Order of two Bloch levels at Γ in a face-centred cubic lattice with space group F432

A particle in the infinite continuum has H = −∇² + V, with

V = −2 C₁ + 0.2 C₂
C₁ = cos x cos y cos z
C₂ = sin 5x sin 3y sin z − sin 5x sin y sin 3z + cyclic

Lengths are in units of a/2π and energies of (2πħ/a)²/2m, for a cube of side a. Reciprocal vectors G = (h, j, l) have integer entries that are all even or all odd, and |G|² = h² + j² + l².

At Bloch vector k = (0, 0, 0), sector A is even under (x, y, z) → (−y, −z, x), and odd under (x, −z, y). Sector B is even under (−y, −x, −z) and (−y, z, −x). Bound their lowest levels, E_A and E_B, and Δ = E_B − E_A. “+ cyclic” adds the two images, under x → y → z → x, of all the terms before it in its sum.

Bounds are rounded outwards (lower ones down, upper ones up), and each term in a sum's upper bound is rounded up. Percentages and bounds on Δ come from the printed numbers.

Term by term V ≥ −(2×1 + 0.2×6) = −3.2, and subdividing the cell proves V ≥ v = −2.01.

Sector A has symmetrized waves of kinetic energy 3, 11, 12, …, of which six are needed.

function | kinetic energy t | mean square
f₁ = sin x sin y sin z | 3 | 1/8
f₂ = sin 2x sin 2y sin 2z | 12 | 1/8
f₃ = cos 4x cos 2y − cos 4x cos 2z + cyclic | 20 | 3/2
f₄ = cos 6x cos 2y − cos 6x cos 2z + cyclic | 40 | 3/2
f₅ = cos 6x cos 4y − cos 6x cos 4z + cyclic | 52 | 3/2
f₆ = cos 6x cos 4y cos 2z − cos 6x cos 2y cos 4z + cyclic | 56 | 3/4

C₁f₁ = (1/8) f₂
C₂f₁ = (1/8) f₃ − (1/8) f₄ + (1/8) f₅ − (1/8) f₆
Vf₁ = −0.25 f₂ + 0.025 f₃ − 0.025 f₄ + 0.025 f₅ − 0.025 f₆

So f₁ has energy θ = 3, and squared couplings (after normalization) w₂ = 0.25² = 0.0625, w₃ = 0.025²×12 = 0.0075, w₄ = 0.025²×12 = 0.0075, w₅ = 0.025²×12 = 0.0075 and w₆ = 0.025²×6 = 0.00375. Orthogonal to f₁, H ≥ t + v ≥ 11 − 2.01 = 8.99. By the Schur complement, any E below 8.99 with Σ w/(t + v − E) ≤ θ − E is a lower bound. At E = 2.9901 the sum is 0.0625/6.9999 + 0.0075/14.9999 + 0.0075/34.9999 + 0.0075/46.9999 + 0.00375/50.9999 ≤ 0.00893 + 0.00051 + 0.00022 + 0.00016 + 0.00008 = 0.00990, and θ − E = 0.0099, so E_A ≥ 2.9901. Temple's inequality, with variance Σw = 0.08875 and the second level at least 8.99, gives 3 − 0.08875/5.99 ≥ 2.9851. V averages 0 in f₂, so f₁ + u f₂ has energy (3 − 0.5 u + 12 u²)/(1 + u²), and u = 0.028 gives E_A ≤ 2.9931.

Sector B starts at t = 0, 3, 4, …, of which three are needed.

function | t | mean square
g₁ = 1 | 0 | 1
g₂ = cos x cos y cos z | 3 | 1/8
g₃ = sin 5x sin 3y sin z − sin 5x sin y sin 3z + cyclic | 35 | 3/4

C₁g₁ = g₂
C₂g₁ = g₃
Vg₁ = −2 g₂ + 0.2 g₃

Here θ = 0, and w₂ = 2²/8 = 0.5 and w₃ = 0.2²×(3/4) = 0.03. E must stay below 3 − 2.01 = 0.99. At E = −0.37 the sum is 0.5/1.36 + 0.03/33.36 ≤ 0.368 + 0.001 = 0.369, and θ − E = 0.37, so E_B ≥ −0.37. Temple's inequality, with variance Σw = 0.53, gives 0 − 0.53/0.99 ≥ −0.54. V averages 0 in g₂, so g₁ + u g₂ has energy (−0.5 u + 0.375 u²)/(1 + 0.125 u²), and u = 0.63 gives E_B ≤ −0.15.

So far −3.3631 ≤ Δ ≤ −3.1401, which already puts B lower. Now let P project on a sector's n functions of least kinetic energy, listed above or not. Ritz's upper bound ignores the rest. Schur's lower bound keeps the couplings to them, but lowers V to −2.01 among them. Aronszajn's lowers W = V + 2.01 ≥ 0 to WP(PWP)⁻¹PW, and also bounds the second level, which Temple's inequality needs.

sector | n | Ritz (upper) | Schur | Aronszajn | Temple | (upper − best lower)/splitting | time
A | 1 | 3.0000 | 2.9901 | 2.9901 | 2.9851 | 0.31% | 4 ms
A | 3 | 2.99305 | 2.99208 | 2.99208 | 2.98966 | 0.031% | 4 ms
A | 8 | 2.99260 | 2.99214 | 2.99214 | 2.99019 | 0.015% | 4 ms
A | 18 | 2.992235 | 2.992160 | 2.992160 | 2.991754 | 0.0024% | 6 ms
A | 40 | 2.99216329 | 2.99216327 | 2.99216327 | 2.99216321 | 6.3×10⁻⁷% | 9 ms
B | 1 | 0.00 | −0.37 | −0.33 | −0.34 | 10% | 4 ms
B | 3 | −0.1673 | −0.1719 | −0.1717 | −0.1862 | 0.14% | 4 ms
B | 7 | −0.17024 | −0.17107 | −0.17106 | −0.18007 | 0.026% | 4 ms
B | 17 | −0.1710105 | −0.1710149 | −0.1710149 | −0.1710964 | 0.00014% | 5 ms

Hence −3.16317819 ≤ Δ ≤ −3.16317377, and B is lower. Among all the levels at this k (uncertified), E_A is band 9 and E_B is band 1.

First-order perturbation theory gives Δ = −3. Second order gives 3 − 0.0625/9 − 0.0075/17 − 0.0075/37 − 0.0075/49 − 0.00375/53 ≈ 2.992188 for A, which is provably too high, by about 0.00078% of |Δ|. For B it gives 0 − 0.5/3 − 0.03/35 ≈ −0.167524, which is provably too high, by about 0.11% of |Δ|.

Against E_B ≈ −0.1710147 (from a more precise calculation), at n = 7 the Ritz value, −0.1702488, is 0.0007659 too high and the Schur bound, −0.1710605, is 0.0000458 too low. The omitted part of the state has mean kinetic energy 35 and mean potential −0.04 (uncertified), where the bound assumes −2.01. Giving every omitted function the least of their kinetic energies, 19, makes the Schur bound −0.1718177, which multiplies its error by 18. Using the floor −3.2 instead makes the Schur bound −0.1710908, which multiplies its error by 1.7.